BH₂⁶⁺ as an isosceles triangle with an apex of 150°: a lower bound from the local energy of a combination of Slater functions

An electron moves around these fixed nuclei, with positions (x, y, z) in bohr:
  1: charge 5 at (−0.001, 0, 0)
  2: charge 1 at (0.082, 0.309, 0)
  3: charge 1 at (0.082, −0.309, 0)
E is the ground-state energy. In atomic units, without the constant repulsion between the nuclei, H = −∇²/2 + V, where V is the sum over the nuclei of −(charge)/(distance from the nucleus). Write Δ for ∇².
A variational calculation with many Gaussians gives E ≈ −18.229 (computed). The task is to prove a lower bound without a basis set.

Terms that are alike share a coefficient, and are written as sums:
  Σ is over all the nuclei
  Σ_A is over nucleus 1
  Σ_B is over nuclei 2 and 3
  Σ_K is over the pairs (1, 2) and (1, 3), 0.32 apart
  Σ_L is over the pair (2, 3), 0.62 apart
Inside a sum, a is the electron's distance from the first nucleus and b from the second. So |∇a| = 1 and Δa = 2/a, and c = ∇a·∇b is the cosine of the angle between the directions to the two nuclei. Also r² = x² + y² + z².

For a positive function P, which may have cusps but no kink across a surface, the local energy of φ = P is
  W = Hφ/φ = V − ΔP/(2P).
For any state ψ, integration by parts gives ⟨ψ|H − W|ψ⟩ = ∫|∇ψ − ψ∇φ/φ|²/2 ≥ 0, so E ≥ inf W (Barta's inequality). If P is a linear combination of fixed functions, W ≥ a given bound is one linear constraint on the coefficients for each point, so the best bound comes from linear programs, and needs no integrals. Only a few constraints are active. Adding a multiple of f to P changes W at the rate ((V − W)f − Δf/2)/P. The sum of these rates, weighted by the active constraints' Lagrange multipliers, is the rate at which the best bound starts to change, so it gives the coefficient's sign. The exception is an f that outgrows P far away, as a negative coefficient would then make P negative. Limits are for ε → 0⁺. Where W diverges, the constraint is that its leading coefficient is not negative, and the rates are those of that coefficient. The rates use the printed coefficients. Multipliers and optimized values are only computed. The multipliers add up to 1, apart from those where W diverges, and negligible ones are left out. “Proved” means that P > 0 and W ≥ the bound were verified for all configurations by interval arithmetic on boxes, with 1/r as a coordinate far away, and with each pole bounded through its coefficient. Proved bounds are rounded down, and the gaps and their percentages come from the bounds and E as printed.

Far away, W tends to −k²/2 if P falls off as exp(−kr), so the bound can only approach E if k ≤ √(−2E) ≈ 6.04. Start with equal orbitals on all the nuclei, P = Σ(exp(−5.7a)). At a nucleus, W has a pole with coefficient 5.7/P minus the charge. For one nucleus of each kind:
  nucleus 1: P ≈ 1.323, coefficient −0.692
  nucleus 2: P ≈ 1.191, coefficient 3.786
A negative pole leaves W unbounded below, so this gives no bound.

Each new term comes from a scan of simple ones, with exponents and constants sized from the variational calculation. Every candidate in turn is added, with all the coefficients roughly optimized, and is set aside if that fails or makes them very large. One of the rest is picked by how close its bound comes to the computed E, with a penalty for a long formula. The other candidates shown are sampled afterwards, favouring those that gain, but leaving out any that beat it or nearly tie. Pairs of the candidates shown are tried too, though some may be skipped. A pair is kept only if it looks clearly better than those tried that include the term picked and have no tiny coefficient. The search also tries dropping a term that it added earlier. These tries are reported only when they are adopted.

Round 1. About 80 candidates are tried for a term βf, including these:
  f = Σ_L(ab exp(−5a − 5b)), Δf = Σ_L((2a/b + 2b/a − 10a(2 + c) − 10b(2 + c) + 2c + 50ab(1 + c)) exp(−5a − 5b)).
  f = Σ_A(a² exp(−10a)), Δf = Σ_A((6 − 60a + 100a²) exp(−10a)).
  f = y² exp(−10√(0.05 + r²)), Δf = (2 + 100r²y²/(0.05 + r²) + 10r²y²/((0.05 + r²)√(0.05 + r²)) − 70y²/√(0.05 + r²)) exp(−10√(0.05 + r²)).
  f = Σ_K(ab exp(−5a − 5b)), Δf = Σ_K((2a/b + 2b/a − 10a(2 + c) − 10b(2 + c) + 2c + 50ab(1 + c)) exp(−5a − 5b)).
  f = Σ_K(exp(−5.7a − 2.85b)), Δf = Σ_K((−11.4/a − 5.7/b + 8.1225(5 + 4c)) exp(−5.7a − 2.85b)).
  f = Σ_K(exp(−5.7a)/(1 + b)), Δf = Σ_K((−11.4/(a(1 + b)) + 32.49/(1 + b) − 2/(b(1 + b)²) + 11.4c/(1 + b)² + 2/(1 + b)³) exp(−5.7a)).
  f = z² exp(−10√(0.05 + r²)), Δf = (2 + 100r²z²/(0.05 + r²) + 10r²z²/((0.05 + r²)√(0.05 + r²)) − 70z²/√(0.05 + r²)) exp(−10√(0.05 + r²)).
With all the coefficients optimized again:
  f | best β | bound
  Σ_L(ab exp(−5a − 5b)) | −44 | −29.6
  Σ_A(a² exp(−10a)) | no bound
  y² exp(−10√(0.05 + r²)) | no bound
  Σ_K(ab exp(−5a − 5b)) | −11 | −27.6
  Σ_K(exp(−5.7a − 2.85b)) | 1.7 | −24.1
  Σ_K(exp(−5.7a)/(1 + b)) | 4.7 | −20.5
  z² exp(−10√(0.05 + r²)) | no bound
Keep Σ_K(exp(−5.7a)/(1 + b)), so that P = Σ(exp(−5.7a)) + β Σ_K(exp(−5.7a)/(1 + b)).
With β = 5, E ≥ −20.6 is proved, which leaves a gap of 2.4 to the computed E.
At the optimum, the active constraint is:
  (1) (0.35, 0, 0), 0.35 from nucleus 1: multiplier 1

Round 2. About 80 candidates are tried for a term γf, including these:
  f = Σ_K(exp(−1.14a − 4.56b)), Δf = Σ_K((−2.28/a − 9.12/b + 1.2996(17 + 8c)) exp(−1.14a − 4.56b)).
  f = Σ_L(b exp(−5.7a) + a exp(−5.7b)), Δf = Σ_L((2/b − 11.4b/a + 32.49b − 11.4c) exp(−5.7a) + (2/a − 11.4a/b + 32.49a − 11.4c) exp(−5.7b)). It outgrows P far away, so γ ≥ 0.
  f = Σ_L((a − b)² exp(−2.85a − 2.85b)), Δf = Σ_L((4(a − b)/a − 5.7(a − b)²/a − 4(a − b)/b − 5.7(a − b)²/b + 4(1 − c) + 16.245(1 + c)(a − b)²) exp(−2.85a − 2.85b)).
  f = Σ_A(a exp(−5.7a)), Δf = Σ_A((2/a − 22.8 + 32.49a) exp(−5.7a)). It outgrows P far away, so γ ≥ 0.
  f = exp(−5.7√(0.2 + r²)), Δf = (32.49r²/(0.2 + r²) + 5.7r²/((0.2 + r²)√(0.2 + r²)) − 17.1/√(0.2 + r²)) exp(−5.7√(0.2 + r²)).
With all the coefficients optimized again:
  f | rate at (1) | best γ | bound
  Σ_K(exp(−1.14a − 4.56b)) | 0.22 | 7.3 | −20.38
  Σ_L(b exp(−5.7a) + a exp(−5.7b)) | −0.55 | no gain (meaning under about 1% of what is left to gain)
  Σ_L((a − b)² exp(−2.85a − 2.85b)) | −0.17 | −8.7 | −19.52
  Σ_A(a exp(−5.7a)) | 0.35 | 14 | −18.96
  exp(−5.7√(0.2 + r²)) | 0.26 | 24 | −18.92
Keep exp(−5.7√(0.2 + r²)), so that P = Σ(exp(−5.7a)) + β Σ_K(exp(−5.7a)/(1 + b)) + γ exp(−5.7√(0.2 + r²)).
With γ = 24 and β = 15.3, E ≥ −18.93 is proved, which leaves a gap of 0.70.
At the optimum, the active constraints are:
  (1) (−0.15, 0, 0), 0.15 from nucleus 1: multiplier 0.58
  (2) (0.24, 0.2, 0), 0.19 from nucleus 2: multiplier 0.42

Round 3. About 80 candidates are tried for a term δf, including these:
  f = Σ_L(b exp(−5.7a) + a exp(−5.7b)). It outgrows P far away, so δ ≥ 0.
  f = exp(−10√(0.2 + r²)), Δf = (100r²/(0.2 + r²) + 10r²/((0.2 + r²)√(0.2 + r²)) − 30/√(0.2 + r²)) exp(−10√(0.2 + r²)).
  f = Σ_K(ab exp(−5a − 5b)).
  f = Σ_B(a² exp(−15a)), Δf = Σ_B((6 − 90a + 225a²) exp(−15a)).
With all the coefficients optimized again:
  f | rates at (1), (2) | weighted sum | best δ | bound
  Σ_L(b exp(−5.7a) + a exp(−5.7b)) | −0.23, 0.0082 | −0.13 | no gain
  exp(−10√(0.2 + r²)) | 0.0045, 0.0031 | 0.0039 | 40 | −18.83
  Σ_K(ab exp(−5a − 5b)) | −0.00073, 0.017 | 0.0067 | 32 | −18.76
  Σ_B(a² exp(−15a)) | −0.0028, 0.013 | 0.0038 | 15 | −18.88
Keep Σ_K(ab exp(−5a − 5b)), so that P = Σ(exp(−5.7a)) + β Σ_K(exp(−5.7a)/(1 + b)) + γ exp(−5.7√(0.2 + r²)) + δ Σ_K(ab exp(−5a − 5b)).
With δ = 30, γ = 17 and β = 16, E ≥ −18.77 is proved, which leaves a gap of 0.54.
At the optimum, the active constraints are:
  (1) (−0.17, 0, 0), 0.17 from nucleus 1: multiplier 0.9
  (2) (0.61, 0, 0), 0.61 from nuclei 1, 2 and 3: multiplier 0.06
  (3) (0.12, 0.27, 0), 0.054 from nucleus 2: multiplier 0.04

Round 4. So far k = 5.7. Try other values in P = Σ(exp(−ka)) + β Σ_K(exp(−ka)/(1 + b)) + γ exp(−k√(0.2 + r²)) + δ Σ_K(ab exp(−5a − 5b)), optimizing the coefficients for each:
  k = 4.3: set aside (meaning that the optimization failed, or made a coefficient far larger)
  k = 4.8: −19.04
  k = 5.2: set aside
  k = 5.6: set aside
  k = 5.7: −18.76
  k = 6: −18.86
So k stays at 5.7.

Round 5. About 80 candidates are tried for a term ηf, including these:
  f = x² exp(−5.7√(0.05 + r²))/(0.05 + r²), Δf = (2/(0.05 + r²) − 39.9x²/((0.05 + r²)√(0.05 + r²)) − 14x²/(0.05 + r²)² + 32.49r²x²/(0.05 + r²)² + 28.5r²x²/((0.05 + r²)²√(0.05 + r²)) + 8r²x²/(0.05 + r²)³) exp(−5.7√(0.05 + r²)).
  f = Σ_L(b exp(−5.7a) + a exp(−5.7b)). It outgrows P far away, so η ≥ 0.
  f = exp(−10√(0.05 + r²)), Δf = (100r²/(0.05 + r²) + 10r²/((0.05 + r²)√(0.05 + r²)) − 30/√(0.05 + r²)) exp(−10√(0.05 + r²)).
  f = Σ_L(exp(−2.85a − 2.85b)), Δf = Σ_L((−5.7/a − 5.7/b + 16.245(1 + c)) exp(−2.85a − 2.85b)).
  f = Σ_K((a + b) exp(−2.85a − 2.85b)), Δf = Σ_K((2/a − 5.7(a + b)/a + 2/b − 5.7(a + b)/b − 11.4(1 + c) + 16.245(1 + c)(a + b)) exp(−2.85a − 2.85b)). It outgrows P far away, so η ≥ 0.
  f = x exp(−10√(0.05 + r²)), Δf = (100r²x/(0.05 + r²) + 10r²x/((0.05 + r²)√(0.05 + r²)) − 50x/√(0.05 + r²)) exp(−10√(0.05 + r²)).
  f = x exp(−10√(0.2 + r²)), Δf = (100r²x/(0.2 + r²) + 10r²x/((0.2 + r²)√(0.2 + r²)) − 50x/√(0.2 + r²)) exp(−10√(0.2 + r²)).
With all the coefficients optimized again:
  f | rates at (1), (2), (3) | weighted sum | best η | bound
  x² exp(−5.7√(0.05 + r²))/(0.05 + r²) | 0.46, 0.22, −0.070 | 0.42 | 0.16 | −18.70
  Σ_L(b exp(−5.7a) + a exp(−5.7b)) | −0.21, 0.084, 3.8 | −0.032 | no gain
  exp(−10√(0.05 + r²)) | 0.072, −0.032, −0.068 | 0.060 | 3.3 | −18.60
  Σ_L(exp(−2.85a − 2.85b)) | −0.078, 0.14, 0.90 | −0.026 | −0.61 | −18.75
  Σ_K((a + b) exp(−2.85a − 2.85b)) | −0.075, 0.57, −0.40 | −0.049 | no gain
  x exp(−10√(0.05 + r²)) | −0.046, −0.0048, 0.0039 | −0.042 | −2.4 | −18.69
  x exp(−10√(0.2 + r²)) | −0.0038, 0.0011, 0.00088 | −0.0033 | −13 | −18.73
Keep exp(−10√(0.05 + r²)), so that P = Σ(exp(−5.7a)) + β Σ_K(exp(−5.7a)/(1 + b)) + γ exp(−5.7√(0.2 + r²)) + δ Σ_K(ab exp(−5a − 5b)) + η exp(−10√(0.05 + r²)).
With η = 3.3, δ = 30, γ = 17 and β = 13.7, E ≥ −18.62 is proved, which leaves a gap of 0.39.
At the optimum, the active constraints are:
  (1) (0.38, 0, 0), 0.38 from nucleus 1: multiplier 0.47
  (2) (−0.1, 0, 0), 0.099 from nucleus 1: multiplier 0.35
  (3) (0.17, 0.24, 0), 0.11 from nucleus 2: multiplier 0.12
  (4) (0.53, 0, 0), 0.53 from nucleus 1: multiplier 0.06

Round 6. About 80 candidates are tried for a term ζf, including these:
  f = Σ_B(a² exp(−10a)), Δf = Σ_B((6 − 60a + 100a²) exp(−10a)).
  f = x exp(−5.7√(0.2 + r²))/(0.2 + r²), Δf = (−28.5x/((0.2 + r²)√(0.2 + r²)) − 10x/(0.2 + r²)² + 32.49r²x/(0.2 + r²)² + 28.5r²x/((0.2 + r²)²√(0.2 + r²)) + 8r²x/(0.2 + r²)³) exp(−5.7√(0.2 + r²)).
  f = Σ_K(a² exp(−5.7b)), Δf = Σ_K((6 − 11.4a²/b + 32.49a² − 22.8ac) exp(−5.7b)). It outgrows P far away, so ζ ≥ 0.
  f = Σ_K(exp(−5.7a)/(0.3 + b)), Δf = Σ_K((−11.4/(a(0.3 + b)) + 32.49/(0.3 + b) − 2/(b(0.3 + b)²) + 11.4c/(0.3 + b)² + 2/(0.3 + b)³) exp(−5.7a)).
  f = Σ_L(b exp(−5.7a) + a exp(−5.7b)). It outgrows P far away, so ζ ≥ 0.
  f = Σ_L(exp(−2.85a − 2.85b)).
With all the coefficients optimized again:
  f | rates at (1), (2), (3), (4) | weighted sum | best ζ | bound
  Σ_B(a² exp(−10a)) | 0.0068, −0.014, −0.025, 0.00093 | −0.0046 | no gain
  x exp(−5.7√(0.2 + r²))/(0.2 + r²) | 0.21, −0.035, 0.086, 0.15 | 0.11 | 0.57 | −18.56
  Σ_K(a² exp(−5.7b)) | −0.016, −0.052, −0.095, 0.12 | −0.030 | no gain
  Σ_K(exp(−5.7a)/(0.3 + b)) | −0.43, 0.17, 0.39, −0.39 | −0.12 | −0.44 | −18.57
  Σ_L(b exp(−5.7a) + a exp(−5.7b)) | −0.18, −0.35, 0.79, 0.0031 | −0.11 | no gain
  Σ_L(exp(−2.85a − 2.85b)) | 0.17, −0.24, 0.45, 0.16 | 0.060 | 2.0 | −18.54
Keep Σ_L(exp(−2.85a − 2.85b)), so that P = Σ(exp(−5.7a)) + β Σ_K(exp(−5.7a)/(1 + b)) + γ exp(−5.7√(0.2 + r²)) + δ Σ_K(ab exp(−5a − 5b)) + η exp(−10√(0.05 + r²)) + ζ Σ_L(exp(−2.85a − 2.85b)).
With ζ = 2, η = 5.5, δ = 30, γ = 20 and β = 17.34, E ≥ −18.55 is proved, which leaves a gap of 0.32.

In all, P = Σ(exp(−5.7a)) + 17.34 Σ_K(exp(−5.7a)/(1 + b)) + 20 exp(−5.7√(0.2 + r²)) + 30 Σ_K(ab exp(−5a − 5b)) + 5.5 exp(−10√(0.05 + r²)) + 2 Σ_L(exp(−2.85a − 2.85b))
gives E ≥ −18.55. The gap is 1.8% of the binding energy, −E.